A particle in a polyomino of 21 squares

· A B C D ·
· E F G H ·
I J K L M N
O P Q R S ·
· T U · · ·

A to U are unit squares. Bound the lowest eigenvalue λ of the continuum −∇² in the lettered region, with ψ = 0 on its walls. Which shared edges matter most to the lower bound?

Bounds are rounded outwards (lower ones down, upper ones up). Gaps and losses come from the printed bounds.

Enlarging the region lowers λ, so the enclosing 6×5 box gives λ ≥ π²(1/36 + 1/25) ≥ 0.6689. Rounding it into a disc of the same area 21 also lowers it (Faber–Krahn), so λ ≥ 2.4048²π/21 ≥ 0.8651. Along a wall-to-wall chord of length ℓ, the kinetic energy is at least π²/ℓ² per unit probability. Summed over the axis-parallel chords through a point, 1/ℓ² is 1/36 + 1/25 = 61/900 in J and K; 1/25 + 1/25 = 2/25 in P and Q; 1/36 + 1/16 = 13/144 in L and M; 1/25 + 1/16 = 41/400 in A, B, E, F, R and S; 1/16 + 1/16 = 1/8 in C, D, G and H; 1/36 + 1/4 = 5/18 in I; and no less in N, O, T and U. So λ ≥ 61π²/900 ≥ 0.6689.

The inscribed 4×4 rectangle ABCDEFGHJKLMPQRS gives λ ≤ π²/8 ≤ 1.234. A better trial state mixes the normalized ground states of three rectangles, each extended by zero: u₁ on ABCDEFGHJKLMPQRS (4×4, level 1.234), u₂ on ABEFJKPQTU (2×5, level 2.863) and u₃ on IJKLMOPQRS (5×2, level 2.863). Where they overlap, (∫uᵢuⱼ, ∫∇uᵢ·∇uⱼ) is (0.558, 0.565) for u₁u₂ and u₁u₃; (0.544, 0.430) for u₂u₃. These are rounded to the safe side, and ψ = 20u₁ + 2u₂ + u₃ has ∫ψ² ≥ 474.136 and ∫|∇ψ|² ≤ 577.435, so λ ≤ 1.218.

Hersch's method gives each shared edge its own number p, and adds p∫ψ² over that edge to the energy on one side and −p∫ψ² on the other, which changes nothing in total. Each square then separates into intervals with these Robin coefficients at their ends (∞ at walls), and λ is at least the lowest square's level. The table gives each interval's two coefficients and its ground state, with rounded constants and coordinates measured within the square, and adds up the exact levels, each rounded down.

square | x ends: ground state | y ends: ground state | level ≥
A | (∞, −0.77): sin(0.812x) | (−0.87, ∞): sin(0.616(1−y)) | 0.659 + 0.380 = 1.039
B | (0.77, 0.04): cos(0.810x − 0.76) | (−0.87, ∞): sin(0.616(1−y)) | 0.655 + 0.380 = 1.035
C | (−0.04, 0.81): cos(0.763x + 0.052) | (−0.84, ∞): sin(0.682(1−y)) | 0.582 + 0.464 = 1.046
D | (−0.81, ∞): sin(0.741(1−x)) | (−0.83, ∞): sin(0.702(1−y)) | 0.548 + 0.492 = 1.040
E | (∞, −0.59): sin(1.06x) | (−0.52, 0.87): sinh(0.303(1−y) + 0.36) | 1.133 − 0.092 = 1.041
F | (0.59, 0.06): cos(0.748x − 0.67) | (−0.15, 0.87): cos(0.687y + 0.21) | 0.559 + 0.472 = 1.031
G | (−0.06, 0.73): cos(0.713x + 0.084) | (−0.1, 0.84): cos(0.723y + 0.14) | 0.508 + 0.522 = 1.030
H | (−0.73, ∞): sin(0.876(1−x)) | (−0.27, 0.83): sin(0.531(1−y) + 0.57) | 0.767 + 0.282 = 1.049
I | (∞, −1.54): sinh(1.34x) | (0.2, ∞): sin(1.69(1−y)) | −1.806 + 2.851 = 1.045
J | (1.54, −0.43): sin(0.570x + 0.35) | (0.25, 0.52): cos(0.842y − 0.29) | 0.324 + 0.708 = 1.032
K | (0.43, 0.12): cos(0.711x − 0.54) | (0.42, 0.15): cos(0.727y − 0.52) | 0.505 + 0.528 = 1.033
L | (−0.12, 0.74): cos(0.662x + 0.18) | (0.58, 0.1): cos(0.773y − 0.64) | 0.437 + 0.596 = 1.033
M | (−0.74, 2.98): sin(0.141(1−x) + 0.047) | (0.94, 0.27): cos(1.01y − 0.75) | 0.019 + 1.020 = 1.039
N | (−2.98, ∞): sinh(2.96(1−x)) | (∞, ∞): sin(πy) | −8.787 + 9.869 = 1.082
O | (∞, −1.31): sinh(0.995x) | (∞, −0.2): sin(1.43y) | −0.990 + 2.050 = 1.060
P | (1.31, −0.27): sin(0.711x + 0.50) | (1.31, −0.25): sin(0.732y + 0.51) | 0.505 + 0.535 = 1.040
Q | (0.27, 0.48): cos(0.835x − 0.31) | (1.54, −0.42): sin(0.585y + 0.36) | 0.696 + 0.342 = 1.038
R | (−0.48, 0.69): sinh(0.337(1−x) + 0.53) | (∞, −0.58): sin(1.08y) | −0.114 + 1.159 = 1.045
S | (−0.69, ∞): sin(0.935(1−x)) | (∞, −0.94): sin(0.422y) | 0.874 + 0.177 = 1.051
T | (∞, −0.21): sin(1.42x) | (∞, −1.31): sinh(0.995y) | 2.028 − 0.990 = 1.038
U | (0.21, ∞): sin(1.69(1−x)) | (∞, −1.54): sinh(1.34y) | 2.870 − 1.806 = 1.064

Hence λ ≥ 1.030, set by G. Subdividing tightens this. Each row below uses the optimal p on its grid for the lower bound, and Rayleigh–Ritz with piecewise biquadratic functions for the upper one. Graded parts grow as 1:3:5:… from both ends.

parts per side | numbers p | functions | lower | upper | gap/upper | time
1 | 31 | 63 | 1.036 | 1.094 | 5.3% | 10 ms
2 equal | 146 | 293 | 1.058 | 1.089 | 2.8% | 30 ms
4 equal | 628 | 1257 | 1.071 | 1.086 | 1.4% | 70 ms
8 equal | 2600 | 5201 | 1.0787 | 1.0848 | 0.56% | 0.3 s
8 graded | 2600 | 5201 | 1.0811 | 1.0843 | 0.30% | 0.3 s
16 graded | 10576 | 21153 | 1.08325 | 1.08415 | 0.083% | 1.8 s

The certificate's 1.030 closes 75% of the gap between Faber–Krahn's 0.8651 and the upper bound 1.08415.

The undivided squares give 1.036 with optimal p. Here one edge at a time is held at p = 0, a plain Neumann cut, and the others are re-optimized.

edge | size of its best p | λ ≥ | loss
Q–U | 1.55 | 0.962 | 0.074
I–J | 1.54 | 0.964 | 0.072
B–F | 0.87 | 0.968 | 0.068
C–G | 0.84 | 0.975 | 0.061
L–M | 0.74 | 0.976 | 0.060
M–N | 2.99 | 0.982 | 0.054
G–H | 0.73 | 0.985 | 0.051
L–R | 0.58 | 0.991 | 0.045
E–F | 0.60 | 0.993 | 0.043
O–P | 1.32 | 0.993 | 0.043
P–T | 1.31 | 0.993 | 0.043
J–K | 0.43 | 0.999 | 0.037
K–Q | 0.42 | 1.000 | 0.036
M–S | 0.94 | 1.013 | 0.023

No other edge costs more than the last row. The largest p, 2.99 at M–N, isn't the most needed: its two squares hold 3.6% of the best trial state, and those of Q–U hold 7.6%.